Four pairs in 14 random-matrix levels, with a repulsion that is offset near the Fermi level

A grain has 14 twofold levels at ε₁, …, ε₁₄ = 0, 1.1, 2.7, 3.2, 4.2, 5.7, 6.4, 6.7, 7.6, 8.4, 9.1, 9.8, 11.1, 13. With b_i† creating a pair in level i and n_i = b_i†b_i = 0 or 1, H = Σ 2ε_i n_i − Σ G_ij b_i†b_j, where G_ij = 0 if both i and j lie in 2…7, and −1 otherwise. Bound the lowest energy E of 8 electrons that are all paired (1,001 states).

Bounds are rounded outwards (lower ones down, upper ones up). Gaps come from the printed numbers.

The best single filling of four levels gives E ≤ 14 + 1 = 15. Second-order perturbation theory lowers that by 1²/7.4 + 1²/8 + 1²/9 + 1²/9.8 + … (31 terms) ≈ 2.221, to 12.779, which the bounds below show to be under E. ⟨H⟩ is linear in the positive matrix P_ij = ⟨b_i†b_j⟩ of trace 4, and a single pair's energies are ≥ −0.07, 2.20, 5.04, 6.15, …, so E ≥ 4·(−0.07) = −0.28. Yang's cap of 4·11/14 = 22/7 on P's eigenvalues gives E ≥ (22/7)·(−0.07) + (6/7)·2.20 ≥ 1.66.

Projected BCS gives E ≤ 13.678 and diagonalization gives E ≤ 13.090, a gain of 1.91 on the single filling, and gaps are shares of that. Minimizing ⟨H⟩ under more and more conditions that every state obeys (⪰ 0 marks a Gram matrix) gives lower bounds:
(1) P ⪰ 0, ⟨n_i⟩ ≤ 1 and Σ⟨n_i⟩ = 4 (105 moments, 40 ms): E ≥ 5.981, gap 372%. This optimum has |P(1,2)| = 1.00, above √((1 − ⟨n₁⟩)(1 − ⟨n₂⟩)) = √((1 − 1.00)(1 − 1.00)), which (2) forbids.
(2) Holes, ⟨b_i b_j†⟩ ⪰ 0 (105 moments, 40 ms): E ≥ 12.912, gap 9.3%.
(3) Positive density matrices for all 91 sets of two levels (196 moments, 0.3 s): E ≥ 12.912, no gain to these digits.
(4) ⟨n_i n_j⟩ ⪰ 0 and Σ_j ⟨n_i n_j⟩ = 4⟨n_i⟩ (196 moments, 0.3 s): E ≥ 12.959, gap 6.9%. This optimum violates (5), with the eigenvalue −0.0070 at k = 7.
(5) The 28 matrices ⟨m b_i†b_j + (1 − m) b_j b_i†⟩ ⪰ 0, with m = n_k or 1 − n_k and i, j ≠ k (196 moments, 0.4 s): E ≥ 12.960, gap 6.8%.
(6) Both halves of (5) separately, with Σ_(k≠i,j) ⟨n_k b_i†b_j⟩ = 3 P_ij for i ≠ j (1,288 moments, 2 s): E ≥ 13.031, gap 3.1%.
At (5), dropping (2) gives 12.904, (3) gives 12.912 and (4) gives 12.947.

Some of the moments at some of these optima (uncertified), beside the trial states':
optimum | (1) | (2) | (4) | (6) | projected BCS | diagonalization
⟨n₁⟩ | 1.00 | 0.94 | 0.95 | 0.96 | 1.00 | 0.96
⟨n₂⟩ | 1.00 | 0.95 | 0.96 | 0.96 | 0.97 | 0.97
⟨n₃⟩ | 1.00 | 0.85 | 0.91 | 0.91 | 0.95 | 0.92
⟨n₄⟩ | 0.59 | 0.79 | 0.85 | 0.85 | 0.94 | 0.87
⟨n₅⟩ | 0.18 | 0.23 | 0.14 | 0.14 | 0.03 | 0.13
⟨n₆⟩ | 0.06 | 0.06 | 0.04 | 0.04 | 0.01 | 0.03
⟨n₇⟩ | 0.05 | 0.04 | 0.03 | 0.03 | 0.01 | 0.02
⟨n₈⟩ | 0.03 | 0.04 | 0.04 | 0.03 | 0.02 | 0.03
⟨n₁₄⟩ | 0.01 | 0.01 | 0.01 | 0.01 | 0.004 | 0.01
P(4,1) | −0.77 | −0.09 | −0.06 | −0.05 | 0.01 | −0.04
P(4,3) | 0.77 | 0.17 | 0.11 | 0.11 | 0.05 | 0.09
P(4,5) | 0.33 | 0.35 | 0.27 | 0.26 | 0.11 | 0.24
P(4,6) | 0.19 | 0.16 | 0.13 | 0.12 | 0.06 | 0.11
P(4,14) | −0.06 | −0.05 | −0.05 | −0.04 | −0.04 | −0.04
P's top eigenvalue | 4.00 | 1.57 | 1.38 | 1.35 | 1.16 | 1.30

So E is 13.031 to 13.090, with the lower bound from step (6), whose own certificate isn't printed. Other sectors are bounded by separate runs of step (6) and of the trial states. With levels 4 and 5 blocked by single electrons (energy 3.2 + 4.2) and three pairs in the rest, the total is 14.904 to 14.910. Breaking that pair changes the energy by 1.814 to 1.879, against 1 without interaction. With levels 3 and 5 blocked by single electrons (energy 2.7 + 4.2) and three pairs in the rest, the total is 15.366 to 15.373. Breaking that pair changes the energy by 2.276 to 2.342, against 1.5 without interaction.